Rydberg blockade on a 22-site patch of the kagome lattice, at detuning Δ = 6

22 atoms sit on a triangular grid of spacing 1 (dots are empty):
 .   1   2   3   .
   4   .   5   .
 6   7   8   9  10
   .  11   .  12
13  14  15  16  17
  18   .  19   .
 .  20  21  22   .
A radius of 1.9 blockades 61 pairs. No such pair may be doubly excited. In units of half the Rabi frequency, H = −Σ σˣᵢ − Δk on the allowed configurations, where k counts excited atoms and Δ = 6. Bound the lowest energy E₀.

Bounds, including those on Hψ/ψ, ⟨k⟩ and the cliques' levels, are rounded outwards (lower ones down, upper ones up). Widths come from the printed bounds.

Keeping the blockade only inside the cliques {1,2,5}, {3,9}, {4,7,8}, {6,11,13}, {10,17}, {12,15,16}, {14,18,20}, {19,21,22} enlarges the space, which can only lower the energy. Each clique is then a superatom whose drive grows as √size, with lowest level −(6 + √(36 + 4×3))/2 > −6.465 and −(6 + √(36 + 4×2))/2 > −6.317, so E₀ ≥ −6×6.465 − 2×6.317 = −51.424.

Off-diagonal elements are ≤ 0, so E₀ ≥ min Hψ/ψ for any ψ > 0 (Barta). The N(k) configurations with k excitations leave at most F(k) atoms free to be excited. Take ψ = 2.3ᵏ. Then Hψ/ψ (last column) is lowest for an excited set that leaves the most free:
k | N | such a set | its free atoms | F | −k/2.3 − 6k − 2.3F ≥
0 | 1 | {} | {1…22} | 22 | −50.6
1 | 22 | {3} | {1,4,6,7,8,10…22} | 18 | −47.84
2 | 170 | {1,3} | {6,8,10…22} | 15 | −47.37
3 | 584 | {1,3,6} | {8,10,12,14…22} | 12 | −46.91
4 | 942 | {1,3,6,8} | {10,14,16…22} | 9 | −46.44
5 | 712 | {1,3,6,8,10} | {14,16,18…22} | 7 | −48.28
6 | 255 | {1,3,6,8,10,16} | {14,18,20,21} | 4 | −47.81
7 | 44 | {1,3,6,8,10,14,16} | {21} | 1 | −47.35
8 | 2 | {1,3,6,8,10,14,16,21} | {} | 0 | −51.48
So this ψ gives E₀ ≥ −51.48. From above, ψ = 16ᵏ weights the rows by N×256ᵏ, mostly k = 7 (7.9%) and k = 8 (91.9%). The unrounded weights give ⟨k⟩ ≥ 7.917, so E₀ ≤ −(6 + 2/16)⟨k⟩ ≤ −48.49.

Now let ψ be any function of k. Barta gives E₀ ≥ −49.58 if every ratio r(k) = ψ(k+1)/ψ(k) has F(k)r(k) ≤ 49.58 − 6k − k/r(k−1). Rounding each down:
  r(0) = 49.58/22 → 2.253
  r(1) = (49.58 − 6 − 1/2.253)/18 → 2.396
  r(2) = (49.58 − 12 − 2/2.396)/15 → 2.449
  r(3) = (49.58 − 18 − 3/2.449)/12 → 2.529
  r(4) = (49.58 − 24 − 4/2.529)/9 → 2.666
  r(5) = (49.58 − 30 − 5/2.666)/7 → 2.529
  r(6) = (49.58 − 36 − 6/2.529)/4 → 2.801
  r(7) = (49.58 − 42 − 7/2.801)/1 → 5.08
and finally 49.58 − 48 − 8/5.08 ≈ 0.0052 ≥ 0. This is a tridiagonal eigenproblem with squared off-diagonals (k+1)F(k) = 22, 36, 45, 48, 45, 42, 28, 8. Rayleigh's upper bound replaces F(k) by its mean (k+1)N(k+1)/N(k), giving 22, 2²×170/22 ≈ 30.9, 3²×584/170 ≈ 30.9, 4²×942/584 ≈ 25.8, 5²×712/942 ≈ 18.9, 6²×255/712 ≈ 12.9, 7²×44/255 ≈ 8.45, 8²×2/44 ≈ 2.91.

Or each excited atom brings its own factor:
atoms | neighbours | factor | true occupation ≈
3, 22 | 3: {2,5,9} | 3.01 | 0.49
1, 20 | 1: {2,4,5,7} | 3.01 | 0.49
6, 13 | 6: {4,7,11,13} | 3.01 | 0.49
10, 17 | 10: {5,9,12,17} | 3.01 | 0.49
2, 21 | 2: {1,3,4,5,8} | 3.01 | 0.49
4, 18 | 4: {1,2,6,7,8} | 0.41 | <0.0001
12 | 12: {8,9,10,15,16,17} | 0.41 | <0.0001
5, 19 | 5: {1,2,3,7,8,9,10} | 0.41 | <0.0001
7, 14 | 7: {1,4,5,6,8,11,14} | 3.01 | 0.49
9, 16 | 9: {3,5,8,10,11,12,16} | 3.01 | 0.49
8, 15 | 8: {2,4,5,7,9,11,12,15} | 3.01 | 0.49
11 | 11: {6,7,8,9,13,14,15,16} | 0.41 | <0.0001
Of the 2732 configurations, none is worse than the first of these three:
  {1,3,6,8,10,14,16,21} excited, none free: −48 − 8/3.01 ≥ −50.658
  {4,5,11,12,18,19} excited, none free: −36 − 6/0.41 ≥ −50.635
  none excited, all free: −16×3.01 − 6×0.41 ≥ −50.620
So E₀ ≥ −50.658, against −51.48 with one factor.

Barta's and Rayleigh's bounds, each optimized separately, with parameters counted after symmetry and widths relative to the 1.2987 that driving provably gains below −48:
  ψ(k), from the two tridiagonal eigenvalues (8 parameters): [−49.5759, −48.5028], 83%
  a factor per excited atom (12 parameters, 0.1 s): [−50.6557, −49.0344], 125%
  × a function of k (19 parameters): [−49.4311, −49.0376], 30%
  × a factor per free atom (31 parameters, 0.6 s): [−49.3083, −49.2972], 0.85%
  × pair factors at distance 2 in the blockade graph (78 parameters, 1 s): [−49.2998, −49.2981], 0.13%
  eigenvector (all 2732 configurations): [−49.2988, −49.2987]

Eigenvectors also give E₀ ≥ −47.3523 at Δ = 5.75 and −51.2493 at 6.25. By concavity in Δ, the ground state's ⟨k⟩ lies between 4(49.2987 − 47.3523) = 7.7856 and 4(51.2493 − 49.2987) = 7.8024. So a measurement finds one of the 2 maximum independent sets with probability ≥ ⟨k⟩ − 7 ≥ 0.7856 (numerically 0.81).